Stark shift of singlet BrGeI at 10 kV/cm

Treat singlet BrGeI as a rigid rotor with principal axes a, b and c, ignoring nuclear spin. Its calculated dipole (B3LYP/def2-TZVPPD) is 1.79 D along the b axis. With no angular momentum about the field, a state is a function of the field's direction n = (x, y, z) in the frame (a, b, c). In GHz, with its rounded rotational constants, a coupling of 0.5034 per D·kV/cm and L = −i n×∇ on the unit sphere,

H = 4.03 L_x² + 0.67 L_y² + 0.575 L_z² − 9.01y.

Bound its lowest eigenvalue E, and how well 10 kV/cm orients the dipole. All claims are about this model, not about experiment.

Bounds, including derived ones and any figure marked "at least", are rounded outwards (lower ones down, upper ones up). Gaps and percentages come from the printed bounds.

The field term alone gives E ≥ −9.01. To use the kinetic energy, take Barta's bound E ≥ min Hψ/ψ with ψ = exp(k·n). The linear part of this local energy is (4.605k_y − 9.01)y, when k_x = k_z = 0, and the rest is −4.03(n×k)_x² − 0.67(n×k)_y² − 0.575(n×k)_z². Cancelling the linear part, with k ≈ (0, 1.96, 0), proves E ≥ −15.5, worse than before. The better choice k = (0, 0.9, 0) has

Hψ/ψ ≈ −4.866y − 0.466x² − 3.264z².

Add 3.27(x² + y² + z² − 1), which is zero, and complete the squares:

2.804x² + 3.27(y − 0.744)² + 0.0057z² − 5.08.

Done in exact fractions, this gives E ≥ −5.08.

From above, k = (0, 1.3, 0) has |⟨n⟩| = coth 2|k| − 1/(2|k|) = 0.62648, with |k| = 1.3000, and energy (0.62648/1.3000)(2.3025·1.3² − 9.01·1.3). Hence E ≤ −3.76.

For a convergent ladder, keep the spherical harmonics up to J, and within the rest replace the field term by its minimum, −9.01. That lowers H and leaves only shell J + 1 coupled; higher shells lie above 0.575(J + 2)(J + 3) − 9.01. At J = 0 the coupled levels solve E = −9.01²/[3(−4.405 − E)], the rest of shell 1 lies at −7.765 and −4.310, and the bound is the least of all these.

J | lower | Ritz (upper) | gap/|E| | time
0 | −7.9 | 0 | 201% | 5 ms
1 | −6.3 | −3.3 | 76% | 6 ms
2 | −4.05 | −3.87 | 4.6% | 5 ms
3 | −3.9376 | −3.9301 | 0.19% | 8 ms
4 | −3.93396 | −3.93375 | 0.0053% | 8 ms
5 | −3.9338909 | −3.9338871 | 9.7×10⁻⁵% | 10 ms
6 | −3.9338899 | −3.9338898 | 2.5×10⁻⁶% | 10 ms

So the exponentials miss E by 29% from below and 4.4% from above, and the ladder passes them at J = 2 and J = 2. Second-order perturbation theory, −(9.01²/4.605)/3 = −5.88, is too low by at least 1.9. Harmonic libration about the field, with quanta 3.219 and 8.522, gives half their sum less 9.01, or −3.14, too high by at least 0.79.

E is concave in the field, and its slope against the relative field is −9.01⟨cos⟩, for the angle between dipole and field. At 9.9 and 10.1 kV/cm it is at least −3.87438 and −3.99359, against at most −3.93388 midway. So (−3.87438 + 3.93388)/0.01 ≤ 9.01⟨cos⟩ ≤ (−3.93388 + 3.99359)/0.01, and for singlet BrGeI ⟨cos⟩ lies in [0.6603, 0.6628]. The next eigenvalue of this H, 1.245 above E without a field, lies in [−1.182785, −1.182783] by the last row's matrices, which is 2.75110 to 2.75111 above it.

Gaps and ratios use the printed bounds unless stated. Intermediate decimals and uncertified values are each rounded from full precision. The comparisons with E use the table's best bounds, which are tighter than the worked exponentials'.